The saturation field of the Hubbard model on a chain with hexagons and four sites per cell

Spin-½ electrons move on an infinite one-dimensional lattice with sites A, B, C and D in each cell. Each cell's bonds, with the far end's cell offset in brackets, are of five types:
  α: A–C
  β: A–D
  γ: B–D
  δ: B–B(1)
  ζ: C–D(1), D–C(1)
Coordination numbers are 2 for A, 3 for B and C, and 4 for D.

  H = −Σ_bonds t T_ij + Σ_sites (U/2) q_i²,

with T_ij = Σ_σ (c†_iσ c_jσ + h.c.) and q_i = n_i − 1. Here t = 1 and U = 2. There is n = 1 electron per site. A field adds −ω times the total Sᶻ. What is the least ω = ω_c at which the state with all spins up is a ground state?

Bounds are rounded outwards (lower ones down, upper ones up), and Lanczos's values of Δ up. Percentages come from the printed bounds.

A lower bound on ω_c. The polarized state cannot hop, and is an eigenstate of H with energy 0 per site. If one flipped spin changes H by Δ, a dilute gas of them wins for ω < −Δ. Apply −S⁻_A − 2 S⁻_B + 2 S⁻_C + 3 S⁻_D, summed over the cells R with phase exp(ikR) at k = π. Lanczos's recursion from this state has the diagonal elements 0, 2, 9414/4711, ≈2.0047, ≈1.9824 and squared couplings 116/9, 4711/522, ≈15.189, ≈8.0675. Numbers marked ≈ are rounded from exact fractions, which the later steps use. Two vectors give Δ = 1 − √(1 + 116/9) ≤ −2.7267, and further ones −3.4259, −3.9395 and −4.1371.
A larger basis has every configuration, up to translation, that H reaches in a few steps from a flip within one site. With 140 of them, the lowest Δ is about −3.494 at k = 0, −3.388 at π/6, −3.116 at π/3, −3.385 at π/2, −3.840 at 2π/3, −4.146 at 5π/6 and −4.253 at π. At k = π the proved bounds are:
steps | configurations | ω_c is at least
1 | 16 | 2.7281
2 | 42 | 3.4264
3 | 76 | 3.9897
4 | 108 | 4.1722
6 | 172 | 4.2890
9 | 268 | 4.3247
12 | 364 | 4.3317
The flip can also fall apart. A hole at k = π changes H by at most −2.1259, and a distant down electron at k = 0 by at most −2.1259, so ω_c ≥ 4.2518, which is no better.

An upper bound. Spread the terms of one cell of H − ωSᶻ over equivalent places in a cluster operator h, or in several (I, II, …). The whole is then a positive sum of symmetric copies of these, so if all spins up is lowest in each, it is an exact ground state. The table has the least ω for which this was proved, with each type of term's total shared equally and with the shares optimized. In equal sharing, each of several clusters counts once for every symmetric copy that it has per cell. Sites are named by position, so B1 is site B of cell 1.
row | sites | bonds | equal weights | optimized | excess over 4.3317 | seconds
(a) | A0 B0 D0; A0 C0 D1; B0 D0 B1 | 1β 1γ; 1α 1ζ; 1γ 1δ | 7.384 | 5.062 | 17% | 0.3
(b) | A0 C0 D0; B0 D0 B1; A0 C0 D1 | 1α 1β; 1γ 1δ; 1α 1ζ | 7.012 | 5.056 | 17% | 0.2
(c) | A0 B0 C0 D0; B0 C0 B1 D1 | 1α 1β 1γ; 1γ 1δ 1ζ | 5.738 | 4.898 | 13% | 0.2
(d) | A0 C0 D0 D1; B0 B1 D1 B2 | 1α 1β 1ζ; 1γ 2δ | 7.710 | 4.885 | 13% | 0.1
(e) | A0 B0 C0 D0 B1; A0 B0 C0 D0 C1 | 1α 1β 1γ 1δ; 1α 1β 1γ 1ζ | 9.266 | 4.842 | 12% | 0.5
(f) | A0 B0 C0 D0 C1; B0 B1 D1 B2 B3 | 1α 1β 1γ 1ζ; 1γ 3δ | 7.949 | 4.810 | 11% | 0.5
(g) | A0 B0 C0 D0 B1 D1 | 1α 1β 2γ 1δ 1ζ | 5.387 | 4.738 | 9.4% | 0.5
(h) | A0 B0 C0 D0 B1 C1 | 1α 1β 1γ 1δ 1ζ | 5.673 | 4.759 | 9.9% | 0.5
(i) | A0 B0 C0 D0 A1 B1 D1 | 1α 2β 2γ 1δ 1ζ | 5.775 | 4.702 | 8.5% | 3
(j) | B0 C0 A1 B1 C1 D1 C2 | 1α 1β 1γ 1δ 2ζ | 5.013 | 4.688 | 8.2% | 1

Row (a), with sites numbered from 1 as listed, has bonds β 13, γ 23 in I, α 12, ζ 23 in II and γ 12, δ 13 in III. At ω = 5.07, take
  h on I = −T_13 − 0.074 T_23 + 0.699 q_1² − 0.043 q_2² + 0.096 q_3² − 2.819 Sᶻ_1 − 0.152 Sᶻ_2 − 1.104 Sᶻ_3.
  h on II = −T_12 − 2 T_23 + 0.301 q_1² + q_2² + 0.502 q_3² − 2.251 Sᶻ_1 − 5.07 Sᶻ_2 − 2.857 Sᶻ_3.
  h on III = −0.926 T_12 − T_13 + 0.977 q_1² + 0.066 q_3² + 0.402 q_2² − 3.294 Sᶻ_1 − 1.624 Sᶻ_3 − 1.109 Sᶻ_2.
All spins up has −2.0375, −5.089 and −3.0135. With Sᶻ lower by ½, 1, 3/2, … the lowest levels exceed that by about 0.001, 0.003, 0.09, 0.23, 2.48, 4.08 on I; 0.27, 0.006, 1.36, 2.30, 6.70, 10.18 on II; 0.16, 0.003, 0.73, 1.27, 4.06, 6.03 on III. So ω_c ≤ 5.07. The table's 5.062 has a separate certificate, not shown, with less rounded coefficients.

Row (c) has bonds α 13, β 14, γ 24 in I and γ 34, δ 13, ζ 24 in II. At ω = 4.9, take
  h on I = −T_13 − T_14 − 0.055 T_24 + q_1² − 0.034 q_2² + 0.187 q_3² + 0.129 q_4² − 4.9 Sᶻ_1 − 0.1 Sᶻ_2 − 1.141 Sᶻ_3 − 1.071 Sᶻ_4.
  h on II = −0.945 T_34 − T_13 − 2 T_24 − 0.034 q_1² + 1.068 q_3² + 0.813 q_2² + 0.871 q_4² − 1.615 Sᶻ_1 − 3.185 Sᶻ_3 − 3.759 Sᶻ_2 − 3.829 Sᶻ_4.
All spins up has −3.606 and −6.194. The levels exceed that by about 0.0004, 0.001, 0.04, 0.13, 0.72, 1.15, 4.78, 7.21 on I; 0.16, 0.001, 0.48, 0.89, 3.29, 5.05, 9.13, 12.39 on II. So ω_c ≤ 4.9. The table's 4.898 has a separate certificate.

Row (g) has bonds α 13, β 14, γ 24 56, δ 25, ζ 36. At ω = 4.74, take
  h = −T_13 − T_14 + 0.028 T_24 − 1.028 T_56 − T_25 − 2 T_36 + q_1² + 0.133 q_2² + 0.867 q_5² + q_3² − 0.124 q_4² + 1.124 q_6² − 4.74 Sᶻ_1 − 1.546 Sᶻ_2 − 3.194 Sᶻ_5 − 4.74 Sᶻ_3 − 0.965 Sᶻ_4 − 3.775 Sᶻ_6.
All spins up has −9.48. The levels exceed that by about 0.0005, 0.001, 0.07, 0.24, 0.92, 1.37, 3.72, 5.53, 8.61, 10.91, 15.38, 18.96. So ω_c ≤ 4.74. The table's 4.738 has a separate certificate.

Row (j) is best, and equal weights reach only 5.013. Result: 4.3317 ≤ ω_c ≤ 4.688. So no larger complex can lie more than 0.3563 per flip below the best of the trial states. The upper bound comes from row (j), by a separate certificate that is not shown.